Lattice gas on a chain with the infinite-range repulsion 36/r², altered at short range

Each site of an infinite chain holds at most one classical particle, and every pair at distance r costs V(r) = 36/r², except that V(1) = 2, V(2) = 2 and V(3) = 2. Bound the least energy per site, E₀, over all configurations of density θ = 2/9, 1/3, 2/5 or 3/4.

Bounds, including those on the terms of a sum, are rounded outwards (lower ones down, upper ones up) after allowing for numerical error, so even a round value can move by one in the last place. Gaps come from the printed bounds.

Number the particles along the chain. The distance from one to its k-th successor is an integer with mean k/θ. If a potential U is convex, Jensen's inequality says that it costs least when that distance takes only the two nearest integers. Summing over k gives Hubbard's lower bound.

Here V = 2, 2, 2, 9/4, 36/25, 1, … is not convex, as its second difference is −53/50 at r = 4. The greatest convex U below V differs from it in U(2) = 263/147, U(3) = 232/147, U(4) = 67/49, U(5) = 170/147 and U(6) = 139/147.

Another bound treats distances below R exactly, by a linear program over the frequencies of R-site windows. The positive tail can be dropped, or kept as a convex potential by extending it linearly inwards. For R = 4 the extension is 117/25, 3.87 and 153/50 at r = 1, 2 and 3, which leaves −67/25, −1.87 and −53/50 for the windows. Hubbard's bound on the convex part is then added to theirs.

At θ = 2/9, k = 1 to 2 cost at least (U(4) + U(5))/2 ≥ 1.26190 and U(9) ≥ 0.44444 per particle. Each further 2 in k adds 9 to the distances, and all those terms add at least 0.70307. The sum, times θ, gives E₀ ≥ 0.53542. The most even pattern, 100010000 repeated, has E ≤ 0.66501. Repeating 110000000 does better, with E ≤ 0.55119. So Hubbard's bound leaves a gap of 2.9% of that energy. The table gives the lower bounds from windows, with their gaps.

R | tail dropped | tail kept
4 | 0 (100%) | −0.58167 (206%)
6 | 0.13333 (76%) | 0.51275 (7.0%)
8 | 0.22222 (60%) | 0.53542 (2.9%)
10 | 0.34876 (37%) | 0.53972 (2.1%)

So 0.53972 ≤ E₀ ≤ 0.55119.

At θ = 1/3, k = 1 costs at least U(3) ≥ 1.5782 per particle. Each further step in k adds 3 to the distances, and all those terms add at least 2.5253. The sum, times θ, gives E₀ ≥ 1.3678. The most even pattern, 100 repeated, has E ≤ 1.5266. Repeating 111000001100000 does better, with E ≤ 1.4222. So Hubbard's bound leaves a gap of 3.8%.

R | tail dropped | tail kept
4 | 0.2222 (84%) | 0.0099 (99%)
6 | 0.5333 (63%) | 1.3791 (3.0%)
8 | 0.7482 (47%) | 1.3891 (2.3%)
10 | 0.9953 (30%) | 1.3998 (1.6%)

So 1.3998 ≤ E₀ ≤ 1.4222.

At θ = 2/5, k = 1 to 2 cost at least (U(2) + U(3))/2 ≥ 1.6836 and U(5) ≥ 1.1564 per particle. Each further 2 in k adds 5 to the distances, and all those terms add at least 2.2850. The sum, times θ, gives E₀ ≥ 2.0500. The most even pattern, 10100 repeated, has E ≤ 2.2901. Repeating 111000011100000 does better, with E ≤ 2.1414. So Hubbard's bound leaves a gap of 4.3%.

R | tail dropped | tail kept
4 | 0.3999 (81%) | 0.6320 (70%)
6 | 0.8959 (58%) | 2.0985 (2.0%)
8 | 1.2563 (41%) | 2.1079 (1.6%)
10 | 1.5193 (29%) | 2.1204 (0.98%)

So 2.1204 ≤ E₀ ≤ 2.1414.

At θ = 3/4, k = 1 to 3 cost at least (2U(1) + U(2))/3 ≥ 1.9297, (U(2) + 2U(3))/3 ≥ 1.6485 and U(4) ≥ 1.3673 per particle. Each further 3 in k adds 4 to the distances, and all those terms add at least 5.5701. The sum, times θ, gives E₀ ≥ 7.8867. The most even pattern, 1110 repeated, has E ≤ 9.0341. Repeating 11111100 does better, with E ≤ 8.8288. So Hubbard's bound leaves a gap of 11%.

R | tail dropped | tail kept
4 | 2.9999 (66%) | 7.6315 (14%)
6 | 5.0449 (43%) | 8.7947 (0.39%)
8 | 6.0541 (31%) | 8.8134 (0.17%)
10 | 6.6949 (24%) | 8.8161 (0.14%)

So 8.8161 ≤ E₀ ≤ 8.8288.

The linear programs took 0.7 s.